He₂³⁺ at a bond length of 0.8 in a magnetic field of 20, m = −1: a lower bound from the local energy, built term by term

An electron moves around two fixed nuclei on the z axis: A, of charge 2, at z = −0.4, and B, of charge 2, at z = 0.4. Its distances are a from A, b from B and ρ from the axis. A magnetic field of strength 20 is parallel to z. In the symmetric gauge, and with spin left out, it adds 20²/8 times the squared distance from the axis, and 20/2 times the angular momentum about it. E is the lowest level with angular momentum −1 about the z axis. In atomic units, without the constant Coulomb energy between A and B,
  H = −∇²/2 + V, with V = −2/a − 2/b − 10 + 50ρ².
A large variational calculation gives E ≈ 3.5381 (computed), and the continuum for this symmetry starts at 10. The task is to prove a lower bound without a basis set.

Use the prolate spheroidal coordinates λ = 5(a + b)/4 and μ = 5(a − b)/4, and let p = λ² − μ², so that λ ≥ 1, −1 ≤ μ ≤ 1 and V = 8(1 − μ²)(λ² − 1) − 10 − 10λ/p. The lowest state is unique and has no nodes beyond those that its symmetry forces, so it is χ times a function of λ and μ that is even in μ, where χ = x − iy. As ∇²χ = 0, ∇²(χf) = χΔf, where Δf = ∇²f + 2∇χ·∇f/χ. Then
  |∇λ|² = 25(λ² − 1)/(4p), |∇μ|² = 25(1 − μ²)/(4p), ∇λ·∇μ = 0, Δλ = 25λ/p, Δμ = −25μ/p.

The local energy of φ = χ exp(−S) is
  W = Hφ/φ = V + ΔS/2 − |∇S|²/2.
For any state ψ of this form, integration by parts gives ⟨ψ|H − W|ψ⟩ = ∫|∇ψ − ψ∇φ/φ|²/2 ≥ 0, so E ≥ inf W (Barta's inequality). Here S must be finite inside the region. It may have cusps, but no kink across a surface, which would add a delta function to W. W is concave in the coefficients of S, so optimizing them is a convex problem with one constraint for each configuration, and only a few constraints are active. Adding a multiple of f to S changes W at the rate Δf/2 − ∇S·∇f. It can raise the best bound by at most its coefficient times the sum of these rates, weighted by the active constraints' Lagrange multipliers. Limits are for ε → 0⁺. Where W diverges, the constraint is that its leading coefficient is not negative, and the rates are those of that coefficient. The rates use the printed coefficients. Multipliers and optimized values are only computed. The multipliers add up to 1, apart from those where W diverges, and negligible ones are left out. “Proved” means that W ≥ the bound, with its denominators cleared, was verified rigorously for all configurations by Bernstein subdivision. Proved bounds are rounded down, and the gaps and their percentages come from the bounds and E as printed.

Start with S = αλ, for which
  W = −25α²(λ² − 1)/(8p) + 8(1 − μ²)(λ² − 1) − 10 + 5(5α − 4)λ/(2p).
With α = 0.8, E ≥ −12 is proved, which leaves a gap of 16 to the computed E.
At the optimum, the active constraints are:
  (1) λ = 2, μ = 1 (on the axis, 0.40 from B): W = −25α²/8 + 25α/3 − 50/3, multiplier 0.6
  (2) λ = 1/ε + 1, μ = 1 (far away, on the axis, on the side of B): W → −25α²/8 − 10, multiplier 0.4

Each new term comes from a scan of simple ones, with constants sized from the variational wave function. Every candidate in turn is added, with all the coefficients roughly optimized, and one is picked by how much of the gap it closes, with a penalty for a long Δf. The other candidates shown are sampled afterwards, favouring those that gain, but leaving out any that beat it or nearly tie. Pairs of the candidates shown are tried too, though some may be skipped. A pair is kept only if it looks clearly better than those tried that include the term picked and have no tiny coefficient. The search also tries dropping a term that it added earlier, or changing any constant in it. These tries are reported only when they are adopted.

Round 1. About 45 candidates are tried for a term βf, including these:
  f = μ⁶, Δf = 75(5μ⁴ − 9μ⁶)/(2p).
  f = ln(λ), Δf = 25(1/λ² + 3)/(4p).
  f = λμ², Δf = 25(λ − 3λμ²)/(2p).
  f = μ²/(5 + λ), Δf = (50(1 − 5μ²)/(5 + λ) − 100λμ²/(5 + λ)² + 50μ²(λ² − 1)/(5 + λ)³)/(4p).
  f = (1 − μ²)(λ² − 1), Δf = 50.
  f = λμ⁴, Δf = 75λ(μ² − 2μ⁴)/p.
  f = 1/(5 + λ + μ) + 1/(5 + λ − μ), Δf = (100(μ − λ)/(5 + λ + μ)² + 50(λ² − μ²)/(5 + λ + μ)³ − 100(λ + μ)/(5 + λ − μ)² + 50(λ² − μ²)/(5 + λ − μ)³)/(4p).
With all the coefficients optimized again:
  f | rates at (1), (2) | weighted sum | best β | bound
  μ⁶ | −25, 0 | −15 | −0.046 | −11.7
  ln(λ) | 0.89, 0 | 0.53 | no gain (meaning under about 1% of what is left to gain)
  λμ² | −13, −5 | −9.8 | −2.1 | −10.0
  μ²/(5 + λ) | −1.2, 0 | −0.72 | −0.74 | −11.8
  (1 − μ²)(λ² − 1) | 25, 25 | 25 | 0.64 | 2.8
  λμ⁴ | −30, −5 | −20 | −1.5 | −10.0
  1/(5 + λ + μ) + 1/(5 + λ − μ) | −0.15, 0 | −0.09 | no gain
Keep (1 − μ²)(λ² − 1), so that S = αλ + β(1 − μ²)(λ² − 1).
With β = 0.64 and α = 0.8, E ≥ 2.78 is proved, which leaves a gap of 0.76.
At the optimum, the active constraints are:
  (1) λ = 1.66, μ = 0.62 (0.42 from B): multiplier 1
  (2) λ = 1 + ε, μ = 1 (at B): εW → 25α/4 − 5, multiplier 0.17

Round 2. About 45 candidates are tried for a term γf, including these:
  f = μ², Δf = 25(1 − 5μ²)/(2p).
  f = (1 − μ²)(λ² − 1)/(3 + λ²), Δf = (200(λ² − μ²)/(3 + λ²) − 50(1 − 10λ² − μ² + 9λ⁴ + 10λ²μ² − 9λ⁴μ²)/(3 + λ²)² + 200(λ² − 2λ⁴ − λ²μ² + λ⁶ + 2λ⁴μ² − λ⁶μ²)/(3 + λ²)³)/(4p).
  f = (1 − μ²)(λ² − 1)/λ², Δf = 25(3/λ⁴ + 2/λ² − 3μ²/λ⁴ − 1 − 6μ²/λ² + 5μ²)/(2p).
  f = μ²/(1 + μ²), Δf = 25(1 − 8μ² − μ⁴)/(2(1 + μ²)³(λ² − μ²)).
  f = μ²/λ, Δf = 25(1/λ − μ²/λ³ − 6μ²/λ)/(2p).
With all the coefficients optimized again:
  f | rates at (1), (2) | weighted sum | best γ | bound
  μ² | 0.37, −13 | −1.8 | −0.050 | 2.83
  (1 − μ²)(λ² − 1)/(3 + λ²) | −0.68, 0 | −0.68 | −0.42 | 3.06
  (1 − μ²)(λ² − 1)/λ² | −1.6, 0 | −1.6 | −0.14 | 2.93
  μ²/(1 + μ²) | −0.75, −3.1 | −1.3 | −0.11 | 2.90
  μ²/λ | 0.75, −19 | −2.5 | −0.071 | 2.87
Keep (1 − μ²)(λ² − 1)/(3 + λ²), so that S = αλ + β(1 − μ²)(λ² − 1) + γ(1 − μ²)(λ² − 1)/(3 + λ²).
With γ = −0.42, β = 0.697 and α = 0.805, E ≥ 3.05 is proved, which leaves a gap of 0.49.
At the optimum, the active constraints are:
  (1) λ = 1.6, μ = 0.73 (0.35 from B): multiplier 0.865
  (2) λ = 2.17, μ = 0 (in the midplane): multiplier 0.13
  (3) λ = 1.1, μ = 1 (on the axis, 0.040 from B): W = −25α²/8 + 1375α/21 + 25β + 2500γ/421 − 1310/21, multiplier 0.005
Constraint (2) lies on μ = 0, where
  W = 5(5α − 4)/(2λ) + 8(λ² − 1) + 25β − 10 + 25γ/(3 + λ²) − 25γ(λ² − 1)²/(4λ²(3 + λ²)²) − 50γ(λ² − 1)/(3 + λ²)² + 25γ(λ² − 1)²/(3 + λ²)³ − 25(α + 2βλ + 2γλ/(3 + λ²) − 2γλ(λ² − 1)/(3 + λ²)²)²(λ² − 1)/(8λ²).

Round 3. About 40 candidates are tried for a term δf, including these:
  f = μ²/(1 + μ²).
  f = μ²/(0.1 + μ²), Δf = (50(1 − 5μ²)/(0.1 + μ²) + 50(9μ⁴ − 5μ²)/(0.1 + μ²)² + 200(μ⁴ − μ⁶)/(0.1 + μ²)³)/(4p).
  f = μ²/(5 + λ).
  f = ln(λ).
  f = 1/(4 + μ) + 1/(4 − μ), Δf = (100μ/(4 + μ)² + 50(1 − μ²)/(4 + μ)³ − 100μ/(4 − μ)² + 50(1 − μ²)/(4 − μ)³)/(4p).
With all the coefficients optimized again:
  f | rates at (1), (2), (3) | weighted sum | best δ | bound
  μ²/(1 + μ²) | −1.8, 1.3, −30 | −1.5 | −0.14 | 3.26
  μ²/(0.1 + μ²) | −1.7, 13, −9.8 | 0.17 | no gain
  μ²/(5 + λ) | −0.33, 0.19, −21 | −0.37 | −0.57 | 3.18
  ln(λ) | −0.081, −6.3, 52 | −0.63 | −0.23 | 3.14
  1/(4 + μ) + 1/(4 − μ) | −0.065, 0.041, −4.2 | −0.072 | −2.8 | 3.17
Keep μ²/(1 + μ²), so that S = αλ + β(1 − μ²)(λ² − 1) + γ(1 − μ²)(λ² − 1)/(3 + λ²) + δμ²/(1 + μ²).
With δ = −0.14, γ = −0.5, β = 0.704 and α = 0.774, E ≥ 3.25 is proved, which leaves a gap of 0.29.
At the optimum, the active constraints are:
  (1) λ = 1.65, μ = 0.69 (0.38 from B): multiplier 0.74
  (2) λ = 1.1, μ = 0 (in the midplane): multiplier 0.14
  (3) λ = 2.1, μ = 0 (in the midplane): multiplier 0.12

Round 4. About 40 candidates are tried for a term ηf, including these:
  f = ln(1 + λ² − μ²), Δf = (100(λ² − μ² − λ⁴ + μ⁴)/(1 + λ² − μ²)² − 50(2 − 5λ² − 5μ²)/(1 + λ² − μ²))/(4p).
  f = (1 − μ²)(λ² − 1)/(1 + λ²), Δf = (200(λ² − μ²)/(1 + λ²) − 50(1 − 10λ² − μ² + 9λ⁴ + 10λ²μ² − 9λ⁴μ²)/(1 + λ²)² + 200(λ² − 2λ⁴ − λ²μ² + λ⁶ + 2λ⁴μ² − λ⁶μ²)/(1 + λ²)³)/(4p).
  f = 1/λ, Δf = −25(1/λ³ + 1/λ)/(2p).
  f = μ²/λ.
  f = ln(1 + λ²), Δf = (50(5λ² − 1)/(1 + λ²) + 100(λ² − λ⁴)/(1 + λ²)²)/(4p).
With all the coefficients optimized again:
  f | rates at (1), (2), (3) | weighted sum | best η | bound
  ln(1 + λ² − μ²) | −0.76, 6.7, −9.6 | −0.78 | −0.031 | 3.277
  (1 − μ²)(λ² − 1)/(1 + λ²) | −0.33, 7.2, −4.9 | 0.18 | 0.042 | 3.261
  1/λ | 1.0, −6.7, 3.1 | 0.17 | no gain
  μ²/λ | 0.050, 4.7, 0.67 | 0.78 | 0.030 | 3.271
  ln(1 + λ²) | −0.47, 9.0, −9.4 | −0.22 | −0.33 | 3.327
Keep ln(1 + λ²), so that S = αλ + β(1 − μ²)(λ² − 1) + γ(1 − μ²)(λ² − 1)/(3 + λ²) + δμ²/(1 + μ²) + η ln(1 + λ²).
With η = −0.3, δ = −0.11, γ = −0.4, β = 0.68 and α = 1.07, E ≥ 3.3 is proved, which leaves a gap of 0.24.

So far, S = 1.07λ + 0.68(1 − μ²)(λ² − 1) − 0.4(1 − μ²)(λ² − 1)/(3 + λ²) − 0.11μ²/(1 + μ²) − 0.3 ln(1 + λ²)
gives E ≥ 3.3. The gap is 1.5% of the first one, and 3.7% of the binding energy. Optimized, all the terms give 3.33, and leaving out one that was added earlier would give:
  without (1 − μ²)(λ² − 1): −10.1
  without (1 − μ²)(λ² − 1)/(3 + λ²): 3.00
  without μ²/(1 + μ²): 3.15

The search went further. Those steps are left out, as each gained little or was not proved, but they did lead to a better bound. The best one proved is E ≥ 3.336, which leaves a gap of 0.20, and comes from
  S = 1.097λ + 0.684(1 − μ²)(λ² − 1) − 0.44(1 − μ²)(λ² − 1)/(3 + λ²) − 0.15μ²/(1 + μ²) − 0.33 ln(1 + λ²) + 0.02μ²/(0.3 + μ²).